Free energy of a lattice gas with plaquette interactions

Each site of the infinite square lattice is empty (0) or occupied (1). Every 2×2 block has Boltzmann weight 1 with no particle, just a pair along x, just a diagonal pair or four particles; 2 with one particle or just a pair along y; and is otherwise forbidden. Bound κ = lim Z^(1/N), where Z sums these weights on a rectangle of N sites with free boundaries. The free energy per site is −kT ln κ.

Bounds are rounded outwards (lower ones down, upper ones up), and the gaps between them come from the printed numbers.

Let λₙ and μₙ be the growth factors of Z per row on an open strip and on a cylinder, with rows of n sites along y. Building Z column by column instead uses a matrix S that is symmetric, because the weights are mirror symmetric. Rayleigh's principle for S, with half of a strip as trial vector, gives κ^(n−m) ≥ λₙ/λₘ for odd m < n, and tr Sⁿ gives κⁿ ≤ μₙ for even n (Calkin–Wilf).

Each growth factor is the top eigenvalue of a transfer matrix T. Rows equivalent under spatial symmetry form one class, as do those joined by a slash, which continue alike. Entry (i, j) sums the weights of all rows of class j that can follow one of class i. Rows that are forbidden, or that nothing can follow, are left out.

Strip of 1, on 0, 1: T = [1 1; 1 1], so λ₁ = 2.
Strip of 2, on 00, 01, 11: T = [1 4 2; 2 2 0; 2 0 1] has the characteristic factor x³ − 4x² − 7x + 14, so λ₂ ≈ 4.8482.
Cylinder of 2, joined both ways round, on 00, 01, 11: T = [1 8 4; 4 2 0; 4 0 1] has the characteristic factor x³ − 4x² − 43x + 62, so μ₂ ≈ 8.2863.
Strip of 3, on 000, 001, 010/101, 011, 111: T = [1 4 8 8 4; 2 5 4 2 0; 4 4 2 0 0; 4 2 0 1 0; 4 0 0 0 1] maps (39, 25, 23, 17, 13) to (511, 329, 302, 223, 169), so 169/13 ≤ λ₃ ≤ 329/25. Numerically, λ₃ ≈ 13.123.
Cylinder of 3, on 000, 001, 011, 111: T = [1 12 24 8; 4 9 2 0; 8 2 1 0; 8 0 0 1] maps (46, 20, 21, 19) to (942, 406, 429, 387), so 406/20 ≤ μ₃ ≤ 942/46. Numerically, μ₃ ≈ 20.415.
Strip of 4, on 0000, 0001, 0010, 0011, 0101, 0110, 0111, 1001, 1011, 1111: T = [1 4 8 8 16 8 16 4 16 8; 2 5 10 8 8 4 4 2 4 0; 4 10 5 4 4 0 0 4 2 0; 4 8 4 5 0 0 0 0 2 0; 8 8 4 0 2 0 0 2 0 0; 8 8 0 0 0 1 0 2 0 0; 8 4 0 0 0 0 1 0 0 0; 4 4 8 0 4 2 0 1 0 0; 8 4 2 2 0 0 0 0 1 0; 8 0 0 0 0 0 0 0 0 1] maps (30, 19, 16, 12, 14, 12, 9, 12, 11, 7) to (1074, 675, 564, 418, 508, 428, 325, 416, 383, 247), so 416/12 ≤ λ₄ ≤ 508/14. Numerically, λ₄ ≈ 35.536.
Cylinder of 4, on 0000, 0001, 0011, 0101, 0111, 1111: T = [1 16 32 32 64 16; 4 25 16 8 4 0; 8 16 5 0 0 0; 16 16 0 2 0 0; 16 4 0 0 1 0; 16 0 0 0 0 1] maps (31, 13, 9, 13, 10, 9) to (1727, 737, 501, 730, 558, 505), so 501/9 ≤ μ₄ ≤ 737/13. Numerically, μ₄ ≈ 56.026.

Each eigenvalue lies between a Rayleigh quotient and the largest ratio (Tv)ᵢ/vᵢ of a positive vector (Collatz–Wielandt), and what follows uses those enclosures unrounded, or the exact values. The table skips some odd n, takes the best m, and gives the least gap so far in ln κ over the estimated entropy, Δ ≈ 0.448 per site.
n | m | κ ≥ | κ ≤ | gap/Δ | time
2 | 1 | 2.4241 | 2.8786 | 38% | <0.01 s
3 | 1 | 2.5615 | – | 26% | <0.01 s
4 | 3 | 2.7079 | 2.7359 | 2.3% | <0.01 s
5 | 3 | 2.7162 | – | 1.6% | <0.01 s
6 | 5 | 2.7222 | 2.7257 | 0.29% | <0.01 s
8 | 7 | 2.72355 | 2.72416 | 0.050% | <0.01 s
10 | 9 | 2.72369 | 2.72384 | 0.012% | 0.01 s
12 | 11 | 2.723716 | 2.723755 | 0.0032% | 0.04 s
14 | 13 | 2.723718 | 2.723731 | 0.0011% | 0.2 s
16 | 15 | 2.7237187 | 2.7237225 | 0.00031% | 1 s

Parity matters here: λ₅/λ₄ = 2.72467 exceeds κ. Strips and cylinders with rows along x give 2.7193 ≤ κ ≤ 2.7284 up to n = 10.

Altogether 1.0019981 ≤ ln κ ≤ 1.0019996. With all weights raised to the powers 1 ∓ 0.005, μ₁₆ gives κ ≤ 2.7161959 and κ ≤ 2.7312804. As ln κ is convex in that power, chords to κ ≥ 2.7237187 bound its slope, the mean log weight per site: 0.5531 ≤ ⟨ln w⟩ ≤ 0.5545. So the entropy has 0.4474 ≤ ln κ − ⟨ln w⟩ ≤ 0.4489.